Using the spin of an open shell in a 2-RDM bound: 5 electrons in 6 orbitals of the radical cation of 1,4-cyclohexadiene

C₆H₈⁺, the radical cation of 1,4-cyclohexadiene (SMILES C1=CCC=CC1, with its heavy atoms numbered from the left). Bond lengths in Å: C1–C2, C4–C5 1.35; C5–H12 1.08. We keep 5 electrons in 6 localized ROHF/6-31G* orbitals of the doublet, and freeze the other 38. Filled in the mean field: 1 = σ(C5–H12), 2 = p(C1) + p(C2) − p(C4) − p(C5). Half filled: 3 = p(C1) + p(C2) + p(C4) + p(C5). Empty: 4 = π*(C1–C2), 5 = π*(C4–C5), 6 = σ*(C5–H12).

H = Σ h_pq E_pq + ½ Σ (pq|rs)(E_pq E_rs − δ_qr E_ps), where E_pq = a_p†a_q + b_p†b_q, and a and b annihilate up and down electrons. Our bounds are for this finite model, defined by these rounded integrals, with h_pq = h_qp, (pq|rs) = (qp|rs) = (rs|pq) and all others zero. All energies are in millihartree.
h11 = −2372, h22 = −1644, h33 = −1540, h44 = −1098, h55 = −1555, h66 = −1438, h16 = −140, h23 = 185, h24 = −16, h25 = −148, h34 = −17, h35 = 131, h45 = −47
(11|11) = 709, (11|22) = 268, (11|33) = 250, (11|44) = 159, (11|55) = 401, (11|66) = 653, (22|22) = 324, (22|33) = 299, (22|44) = 328, (22|55) = 328, (22|66) = 264, (33|33) = 287, (33|44) = 303, (33|55) = 303, (33|66) = 246, (44|44) = 498, (44|55) = 193, (44|66) = 160, (55|55) = 498, (55|66) = 392, (66|66) = 656
(12|12) = 9, (13|13) = 7, (15|15) = 25, (16|16) = 158, (23|23) = 106, (24|24) = 70, (25|25) = 70, (26|26) = 6, (34|34) = 56, (35|35) = 56, (36|36) = 5, (56|56) = 18
(11|16) = 12, (11|23) = −96, (11|24) = 8, (11|25) = 81, (11|34) = 9, (11|35) = −72, (11|45) = 1, (22|16) = 48, (22|45) = 1, (33|16) = 41, (44|16) = 20, (44|23) = 121, (44|45) = 1, (55|16) = 87, (55|23) = −121, (55|45) = 1, (66|16) = −13, (66|23) = −93, (66|24) = 8, (66|25) = 78, (66|34) = 8, (66|35) = −69, (66|45) = 1
(12|13) = −8, (12|15) = 15, (12|26) = 6, (12|36) = −5, (12|56) = 11, (13|15) = −13, (13|26) = −5, (13|36) = 5, (13|56) = −9, (15|26) = 10, (15|36) = −9, (15|56) = 19, (16|23) = −24, (16|24) = 1, (16|25) = 27, (16|34) = 1, (16|35) = −24, (24|25) = 7, (24|34) = 62, (24|35) = −7, (25|34) = 7, (25|35) = −62, (26|36) = −5, (26|56) = 10, (34|35) = −8, (36|56) = −9

How cheaply can we narrow the window on the energy E of the lowest doublet, and how much comes from its spin alone? The variational 2-RDM (two-electron reduced density matrix) lower bound, or bootstrap, is a semidefinite program. Its unknowns are the one- and two-body moments (expectation values), and it minimizes ⟨H⟩ under conditions that the true state meets. The moments that it finds, the minimizer, need not be those of any state. They can be taken real, and averaged over spin rotations and the changes of orbitals' signs that leave H unchanged. For an open shell, averaging over rotations makes the program smaller but the bound weaker. We start with the sum rules ⟨N⟩ = 5, ⟨E_pq N⟩ = 5⟨E_pq⟩ and ⟨S²⟩ = ¾, and with ⟨O†O⟩ ≥ 0 for every O that removes two electrons (the P condition), adds two (Q) or moves one (G). Our plan from the start is to take the state with Sz = S in place of the average over rotations. In the first step we compare that with some cheap conditions, and then we set a target for the gap. At each later step we try further conditions, going on to larger ones, up to a limit, if none gains much. We shortlist them by their results, and from that list keep the cheapest that meets the target, or else the cheapest that gains at least nine tenths as much as the best.

For orbital 1, say, α1 = a1†a1, β1 = b1†b1, α1′ = 1 − α1, n1 = E11, m1 = 2 − n1, q1 = n1 − 1, S1 is its spin, and z1, s1 and d1 project on zero, single and double occupation. A configuration lists the number of electrons in each orbital. The upper bound comes from a trial state, here the lowest doublet eigenvector, at −6541.454. Its main configurations, with their weights rounded down, are 221000 95.7%, 201020 0.85%, 201200 0.80%, 210020 0.74%, 021002 0.70%, 210200 0.70%. Numbers are computed in floating point unless they are called proved. Proved bounds are rounded outwards. Unproved energies and gains can be off by 1 in their last digit, as we round them so that they add up. Working uses the printed numbers, an expectation value given without working uses the unrounded moments, and a 0 may be a small number rounded.

Step 1. P, Q and G give −6549.321, which leaves a gap of 7.867. We show a few of the moments, rounded, in units of 10⁻⁴. We mostly pick ones that differ a lot from the trial state's, or that a test below depends on.
moment | meaning | trial state | minimizer
m2 | holes in orbital 2 | 524 | 866
s3 | orbital 3 singly occupied | 9832 | 9539
m2n4 | holes in orbital 2 times electrons in π*(C1–C2) | 486 | 850
m2n5 | holes in orbital 2 times electrons in π*(C4–C5) | 525 | 749
S2·S3 | spin correlation of orbital 2 and orbital 3 | 0 | 107
S3·S5 | spin correlation of orbital 3 and π*(C4–C5) | 0 | 42
E32² | a pair from orbital 2 to orbital 3 | 0 | −391
Against the trial state, the minimizer changes the terms of H that move no electrons by +11.48. Among the others, it saves most on moving a pair from orbital 2 to orbital 3 (−4.15), then a pair from orbital 2 to π*(C1–C2) (−2.80), then two electrons from orbitals 2 and 3 to π*(C1–C2) (−2.19).

In this step we search separately for inequalities that involve the total spin, and reserve up to two numbered tests for them, even if other kinds of test promise more. To find the other numbered tests, we scan thousands of simple inequalities and equations at the minimizer, and pick a few that it breaks, favouring short ones with a large estimated gain. For contrast, we sometimes add one that it meets.

(1) Let T = S3 + S6, the spin of orbital 3 and σ*(C5–H12), and R = S − T. They must couple to spin ½, so T·S = ½(S² + T² − R²) is 0 if T² = 0, and otherwise has these ranges: T² = ¾, −¼ to ¾; T² = 2, −½ to 1. So T² − T·S ≥ 0.
⟨T·R⟩ = ⟨S1·S3 + S2·S3 + S3·S4 + S3·S5 + S1·S6 + S2·S6 + S4·S6 + S5·S6⟩ = 5 + 107 + (−14) + 42 + (−5) + 21 + (−11) + (−8) = 137
With T·S = T² + T·R, ⟨T² − T·S⟩ = ⟨−T·R⟩ = −137, which is impossible. The trial state gives 15.4.

(2) While orbital 3 holds one electron, the other orbitals have spin 0 or 1, to make ½ in all. Then S3·S = ½(S² + S3² − (S − S3)²) is ¾ or −¼. So S3·S ≤ ¾ s3.
⟨S3·S⟩ = ⟨¾ s3 + S1·S3 + S2·S3 + S3·S4 + S3·S5 + S3·S6⟩ = ¾(9539) + 5 + 107 + (−14) + 42 + 9 ≈ 7303
⟨¾ s3 − S3·S⟩ = ¾(9539) − 7303 ≈ −149, which is impossible. The trial state gives 0.9.

(3) An odd number of electrons in orbitals 2, 3, 4 and 5 leaves a net spin. With Y = m2 − q3 − n4 − n5 and T = S2 − S3 + S4 + S5, Y + 2Tz is odd, so its square is at least 1, and averaging over rotations gives 3Y² + 4T² ≥ 3.
⟨Y²⟩ = ⟨1 + m2 + n4 + n5 + 2 z2 − s3 + 2 d4 + 2 d5 − 2 m2q3 − 2 m2n4 − 2 m2n5 + 2 q3n4 + 2 q3n5 + 2 n4n5⟩ = 10000 + 866 + 499 + 444 + 2(379) − 9539 + 2(232) + 2(209) − 2(15) − 2(850) − 2(749) + 2(−295) + 2(−141) + 2(111) = 32
⟨T²⟩ = ⟨¾ s2 + ¾ s3 + ¾ s4 + ¾ s5 − 2 S2·S3 + 2 S2·S4 + 2 S2·S5 − 2 S3·S4 − 2 S3·S5 + 2 S4·S5⟩ = ¾(108) + ¾(9539) + ¾(35) + ¾(26) − 2(107) + 2(−30) + 2(−18) − 2(−14) − 2(42) + 2(−4) = 6907
⟨3Y² + 4T² − 3⟩ = 3(32) + 4(6907) − 30000 = −2276, which is impossible. The trial state gives 75.

Erdahl's T1 condition is ⟨O†O + OO†⟩ ≥ 0 for any sum O of products of three annihilators. The three-body terms cancel. T2 is like T1, but for products of a creator followed by two annihilators. Three sets in braces give the orbitals for each of O's three factors. We can ask that a few orbitals have a positive reduced density matrix, with only the electron numbers and spins that the other orbitals can complete. Its higher moments are new unknowns, shared with any other condition on those orbitals. Three-positivity is ⟨O†O⟩ ≥ 0 for every O with terms of degree one and three, with the three-body moments as new unknowns.
A condition's cost is its number of Lagrange multipliers: one for an equation or inequality, and r(r + 1)/2 for each spin block with r rows, which makes 2034 for P, Q and G. Its least eigenvalue is that of its matrix at the current minimizer, in the moments' units, with a row for each distinct product of operators. Its gain is the rise in the bound when we add it and solve again. A density matrix has a row for each allowed state. Higher moments are chosen to make the least eigenvalue as large as possible, even where kept conditions share them.
Instead of averaging over rotations, we can take the member |ψ⟩ of the multiplet with Sz = S. Its up and down moments are then separate unknowns, the sum rules say that N↑ − 3, N↓ − 2 and S₊ = Σ a_p†b_p annihilate it, and each block has one change in Sz instead of one spin.
To search for good orbitals for a type of condition, we estimate the gains of many choices, solve with up to three of the most promising, and list the best. Other candidates may just take the orbitals of a numbered test. In all we solve with 15 conditions, and list 9.
condition | cost | least eigenvalue | gain
(3) alone | 1 | – | 0.756
(1) alone | 1 | – | 0.381
(2) for every choice of orbitals | 6 | – | 0.638
(1) for every choice of orbitals | 15 | – | 0.899
T1 on {2,3}{2,3}{3,4} | 22 | −143 | 3.643
density matrix of {2,3,4,5} | 846 | −5.4 | 5.254
three-positivity on {2,3,4} | 1094 | −99 | 4.125
T2 on {1,2,3,4,5,6}†{1,3}{5,6} | 1476 | −61 | 0.857
P, Q and G for Sz = S | 5772 | – | 5.584
Taking Sz = S gains most in this table, but we put a low cap on the others' cost. Adding all of T1 instead would gain 6.442 at a cost of 2695. As planned, we take Sz = S from now on, and the gap falls to 2.283. We set a target of 0.2.

Step 2.
moment | meaning | trial state | minimizer
s3 | orbital 3 singly occupied | 9832 | 9686
m1m2 | holes in σ(C5–H12) times holes in orbital 2 | 27 | 154
α2 − β2 | spin density of orbital 2 | 159 | 272
α3 − β3 | spin density of orbital 3 | 9831 | 9680
E32 | an electron from orbital 2 to orbital 3 | −241 | −202

(4) X = α2′ + β6 − β1′ takes integer values, so X(X − 1) ≥ 0.
⟨½X(X − 1)⟩ = ⟨β1′ − β1′α2′ − β1′β6 + α2′β6⟩ = 108 − 39 − 91 + 6 = −16, which is impossible. The trial state gives 4.9.

(5) In a doublet, the spins of orbitals 2 and 3 are correlated equally along every axis, since S2·S3 − 3 S2z S3z has spin 2, which can't couple ½ to ½.
⟨S2·S3 − 3 S2z S3z⟩ = ⟨½ α2′α3 − ½ β2′α3 − ½ α2′β3 − a2†b3†b2a3 + ½ β2′β3⟩ = ½(191) − ½(320) − ½(32) − (−1) + ½(138) = −10.5, which is impossible.

T2′ extends T2 by letting each of its two squares add its own single annihilators, on any of the same orbitals, to O. Braces limit O to some orbitals. Spin-resolved P, Q and G count only the part of O|ψ⟩ whose spin equals its Sz = M ≥ 0. With O′ = [S₊, O] and O″ = [S₊, O′], its squared norm is ⟨O†O⟩ − ⟨O′†O′⟩/(2M + 2) + ⟨O″†O″⟩/(2(2M + 2)(2M + 3)). The quadrupole sum rules say that all two-body operators of spin 2 have zero expectation in a doublet.
We solve with 15 conditions, and list 11.
condition | cost | least eigenvalue | gain
(4) for every choice of orbitals | 60 | – | 0.086
quadrupole sum rules | 120 | – | 0.238
T2′ on {1,5} | 216 | −8.2 | 0.016
density matrix of {1,2,6} | 218 | – | 0.276
T2 on {2,3,5}†{1,6}{1,6} | 252 | −36 | 0.704
T1 on {2,3,4,5} | 620 | −33 | 0.604
spin-resolved Q | 786 | −0.36 | 0.002
spin-resolved P | 786 | −9.1 | 0.028
density matrices of {1,2,6}, {1,5,6}, {2,3,4} and {2,3,5} | 872 | – | 0.980
T1 on {1,5}{1,6}{2,3,5,6} | 926 | −30 | 1.267
spin-resolved G | 3294 | −11 | 0.435
We keep T1 on {1,5}{1,6}{2,3,5,6}, and the gap falls to 1.016.

Step 3.
moment | meaning | trial state | minimizer
m1m2 | holes in σ(C5–H12) times holes in orbital 2 | 27 | 157
m2n5 | holes in orbital 2 times electrons in π*(C4–C5) | 525 | 574
α2 − β2 | spin density of orbital 2 | 159 | 212
α3 − β3 | spin density of orbital 3 | 9831 | 9745
E32 | an electron from orbital 2 to orbital 3 | −241 | −275

(6) This tests the amplitude for moving an electron from orbital 2 to orbital 3 with the T1 operators u = a2b2a5, v = b2a3a5, w = a2b3a5 and x = a3b3a5, writing (u,v) for ⟨u†v + vu†⟩.
(u,u) = ⟨α2β2α5 + α2′β2′α5′⟩ = ⟨α5 + α2′β2′ − α2′α5 − β2′α5⟩ = 197 + 185 − 108 − 185 = 89
(v,v) = ⟨β2α3α5 + β2′α3′α5′⟩ = ⟨β2′ − β2′α3 − β2′α5 + α3α5⟩ = 403 − 256 − 185 + 103 = 65
(w,w) = ⟨α2β3α5 + α2′β3′α5′⟩ = ⟨α2′ − α2′β3 − α2′α5 + β3α5⟩ = 191 − 23 − 108 + 10 = 70
(x,x) = ⟨α3β3α5 + α3′β3′α5′⟩ = ⟨1 − α3 − β3 − α5 + α3β3 + α3α5 + β3α5⟩ = 10000 − 9825 − 80 − 197 + 77 + 103 + 10 = 88
(u,v) = ⟨a3†a2β2′ − a3†a2α5⟩ = 9 − 86 = −77
(u,w) = ⟨−b3†b2α2′ + b3†b2α5⟩ = −(−2) + 7 = 9
(u,x) = ⟨a3†b3†b2a2⟩ = −22
(v,w) = ⟨−a2†b3†b2a3⟩ = 0
(v,x) = ⟨b3†b2 − b3†b2α3 − b3†b2α5⟩ = −288 − (−289) − 7 = −6
(w,x) = ⟨−a3†a2 + a3†a2β3 + a3†a2α5⟩ = −13 + 0 + 86 = 73
For O = 3u + 3v − 2w + 2x, (O,O) = 9(89) + 9(65) + 4(70) + 4(88) + 18(−77) − 12(9) + 12(−22) − 12(0) + 12(−6) − 8(73) = −396, which is impossible. The trial state gives 108.

(7) The spin of orbital 2 can couple to σ*(C5–H12) only while that holds one electron, and S2·S6 is −¾ in a singlet and ¼ in a triplet. So S2·S6 ≤ ¼ s6.
⟨¼ s6 − S2·S6⟩ = ¼(26.9) − 5.6 = 1.125, so it holds. The trial state gives 2.17.

We solve with 15 conditions, and list 12.
condition | cost | least eigenvalue | gain
(6) with any coefficients | 10 | −16 | 0.116
T1 on {2,3,4} | 92 | −18 | 0.201
quadrupole sum rules | 120 | – | 0.134
T2′ on {1,2} | 216 | −6.1 | 0.004
density matrix of {2,3,5} | 218 | – | 0.142
T1 on {2,3}{2,3,4}{2,3,5} | 362 | −19 | 0.334
spin-resolved Q | 786 | −0.56 | 0.001
spin-resolved P | 786 | −3.5 | 0.015
T2′ on {1,2,3}†{1}{5,6} | 854 | −18 | 0.120
density matrices of {1,2,6}, {2,3,4}, {2,4,5} and {3,4,5} | 872 | – | 0.459
density matrices of {1,2,6}, {1,5,6}, {2,3,4} and {2,3,5} | 872 | – | 0.408
spin-resolved G | 3294 | −7.2 | 0.170
We keep the density matrices of {1,2,6}, {2,3,4}, {2,4,5} and {3,4,5}, and the gap falls to 0.557.

Step 4. The unit is now 10⁻⁵.
moment | meaning | trial state | minimizer
m1m2 | holes in σ(C5–H12) times holes in orbital 2 | 268 | 596
m2n5 | holes in orbital 2 times electrons in π*(C4–C5) | 5247 | 5507
α2 − β2 | spin density of orbital 2 | 1589 | 1660
α3 − β3 | spin density of orbital 3 | 98306 | 98159
E51E62 | electrons from σ(C5–H12) to π*(C4–C5) and from orbital 2 to σ*(C5–H12) | −1186 | −2315
Against the trial state, the minimizer changes the terms of H that move no electrons by +1.19. Among the others, it saves most on moving two electrons from σ(C5–H12) and orbital 2 to π*(C4–C5) and σ*(C5–H12) (−0.39), then a pair from orbital 2 to π*(C4–C5) (−0.22), then two electrons from orbitals 2 and 3 to π*(C4–C5) (−0.19).

(8) This tests the amplitude for moving an electron from orbital 2 to orbital 3 with the T1 operators u = a2b2b5, v = b2a3b5, w = a2b2b4 and x = a1b1b5.
(u,u) = ⟨α2β2β5 + α2′β2′β5′⟩ = ⟨β5 + α2′β2′ − α2′β5 − β2′β5⟩ = 873
(v,v) = ⟨β2α3β5 + β2′α3′β5′⟩ = ⟨β2′ − β2′α3 − β2′β5 + α3β5⟩ = 734
(w,w) = ⟨α2β2β4 + α2′β2′β4′⟩ = ⟨β4 + α2′β2′ − α2′β4 − β2′β4⟩ = 946
(x,x) = ⟨α1β1β5 + α1′β1′β5′⟩ = ⟨β5 + α1′β1′ − α1′β5 − β1′β5⟩ = 2359
(u,v) = ⟨a3†a2β2′ − a3†a2β5⟩ = −774
(u,w) = ⟨b5†b4 − b5†b4α2′ − b5†b4β2′⟩ = −404
(u,x) = ⟨a2†b2†b1a1⟩ = 148
(v,w) = ⟨−a3†b5†b4a2⟩ = 128
(v,x) = ⟨−a3†b2†b1a1⟩ = 180
(w,x) = 0
For O = 7u + 7v + 2w − x, (O,O) = 49(873) + 49(734) + 4(946) + 2359 + 98(−774) + 28(−404) − 14(148) + 28(128) − 14(180) − 4(0) = −3286, which is impossible. The trial state gives 835. Mixing in 3286/4121 ≈ 80% of the trial state would repair it, so alone it can close at most that much of the gap.

(9) In a doublet, the spins of π*(C1–C2) and π*(C4–C5) are correlated equally along every axis, since 3 S4z S5z − S4·S5 has spin 2, which can't couple ½ to ½.
⟨3 S4z S5z − S4·S5⟩ = ⟨½ α4α5 − ½ β4α5 − ½ α4β5 + a4†b5†b4a5 + ½ β4β5⟩ = ½(30) − ½(60) − ½(79) + 43 + ½(12) = −5.5, which is impossible.

We solve with 21 conditions, and list 12. From a long list like this one we also drop some at random, but never the best of all.
condition | cost | least eigenvalue | gain
(8) alone | 1 | – | 0.013
quadrupole sum rules | 120 | – | 0.023
T2′ on {2,5}†{1,6}{1,6} | 348 | −24 | 0.014
T1 on {2,3,4,5} | 620 | −30 | 0.025
spin-resolved P | 786 | −12 | 0.009
spin-resolved Q | 786 | −2.0 | 0.000
density matrices of {1,2,6}, {1,5,6}, {2,3,4} and {2,3,5} | 872 | – | 0.019
density matrices of {1,2,3}, {1,2,4}, {1,4,5} and {4,5,6} | 872 | – | 0.015
T1 on {1,2,3}{1,5,6}{1,5,6} | 1048 | −38 | 0.104
T1 on {1,2,3,5,6} | 2660 | −64 | 0.228
T2′ on {1,2,3,5}†{1,6}{1,2,6} | 3126 | −47 | 0.066
spin-resolved G | 3294 | −16 | 0.014
The last addition has cut the gain of the density matrices of {1,2,6}, {1,5,6}, {2,3,4} and {2,3,5} from 0.408 to 0.019. We keep T1 on {1,2,3,5,6}, and the gap falls to 0.329.

Step 5.
moment | meaning | trial state | minimizer
m1m2 | holes in σ(C5–H12) times holes in orbital 2 | 268 | 489
m2q3 | holes in orbital 2 times excess electrons in orbital 3 | −1349 | −1279
α3 − β3 | spin density of orbital 3 | 98306 | 98199
α4 − β4 | spin density of π*(C1–C2) | 18 | 63
E51E62 | electrons from σ(C5–H12) to π*(C4–C5) and from orbital 2 to σ*(C5–H12) | −1186 | −1662

(10) In a doublet, the spins of orbital 3 and π*(C1–C2) are correlated equally along every axis, since S3·S4 − 3 S3z S4z has spin 2, which can't couple ½ to ½.
⟨S3·S4 − 3 S3z S4z⟩ = ⟨−½ α3α4 + ½ β3α4 + ½ α3β4 − a3†b4†b3a4 − ½ β3β4⟩ = −½(892) + ½(16) + ½(857) − 2 − ½(1) = −12, which is impossible.

(11) This tests the amplitude for moving an electron from π*(C1–C2) to π*(C4–C5) with the T1 operators u = a2a3a4 and v = a2a3a5.
(u,u) = ⟨α2α3α4 + α2′α3′α4′⟩ = ⟨α2′ − α2′α3 − α2′α4 + α3α4⟩ = 1873 − 1853 − 903 + 892 = 9
(v,v) = ⟨α2α3α5 + α2′α3′α5′⟩ = ⟨α2′ − α2′α3 − α2′α5 + α3α5⟩ = 1873 − 1853 − 984 + 1010 = 46
(u,v) = ⟨−a5†a4α2′ + a5†a4α3⟩ = −405 + 441 = 36
For O = 2u − v, (O,O) = 4(9) + 46 − 4(36) = −62, which is impossible. The trial state gives 44. So alone it can close at most 62/106 ≈ 58% of the gap.

We solve with 18 conditions, and list 12.
condition | cost | least eigenvalue | gain
(11) alone | 1 | – | 0.003
T1 on {2}{3}{4,5} | 48 | −13 | 0.003
quadrupole sum rules | 120 | – | 0.023
density matrix of {4,5,6} | 218 | – | 0.011
spin-resolved Q | 786 | −0.23 | 0.000
spin-resolved P | 786 | −18 | 0.005
density matrices of {1,2,3}, {1,2,4}, {1,4,5} and {4,5,6} | 872 | – | 0.013
T1 on {1,2,3,4,5} | 2660 | −25 | 0.024
spin-resolved G | 3294 | −18 | 0.014
T2 on {1,5,6}†{1,6}{1,2,3,5,6} | 5292 | −30 | 0.057
all of T1 | 8610 | −40 | 0.125
T2′ on {4,5,6}†{1,4,5}{1,2,3,4,5,6} | 18102 | −52 | 0.047
We keep all of T1, and the gap falls to 0.204.

Step 6.
moment | meaning | trial state | minimizer
m1m2 | holes in σ(C5–H12) times holes in orbital 2 | 268 | 402
m1n4 | holes in σ(C5–H12) times electrons in π*(C1–C2) | 55 | 170
α2 − β2 | spin density of orbital 2 | 1589 | 1654
α3 − β3 | spin density of orbital 3 | 98306 | 98195
E61E52 | electrons from σ(C5–H12) to σ*(C5–H12) and from orbital 2 to π*(C4–C5) | −4734 | −5041

condition | cost | least eigenvalue | gain
quadrupole sum rules | 120 | – | 0.019
spin-resolved Q | 786 | −0.08 | 0.000
spin-resolved P | 786 | −4.2 | 0.004
spin-resolved G | 3294 | −3.9 | 0.004
T2 on {1,5,6}†{1,6}{1,2,3,5,6} | 5292 | −10 | 0.015
T2′ on {2,3,4,5} | 9912 | −5.4 | 0.008
T2′ on {1,2,3,5,6}†{1,6}{1,2,3,5,6} | 17010 | −36 | 0.072
We keep the quadrupole sum rules, and the gap falls to 0.185.

That meets the target. All three spin-resolved conditions and the quadrupole sum rules, in place of our additions, would leave 1.695. Leaving out each addition in turn would lose 0.000, 0.025, 0.000, 0.121 and 0.019. So T1 on {1,2,3,5,6}, the costliest that the target can spare, could now be dropped, which would save 2660 and leave a gap of 0.185. For comparison, P, Q and G for Sz = S would leave 0.229 with all of T1 at a cost of 8610, or 0.015 with all of T2′ at a cost of 109632.

For the conditions that we kept, the Lagrange multipliers write H as a constant plus terms with nonnegative expectation values (a sum-of-squares certificate, too long to print). Rounding them and the trial state, checking in exact arithmetic and rounding the result outwards proves −6541.640 ≤ E ≤ −6541.453.
Evaluating the certificate in the trial state shows where the remaining gap is, rounded so as to add up: 0.036 in P, 0.086 in G, 0.009 in the density matrices of {1,2,6}, {2,3,4}, {2,4,5} and {3,4,5} and 0.054 in all of T1. The other conditions have under 0.001 each.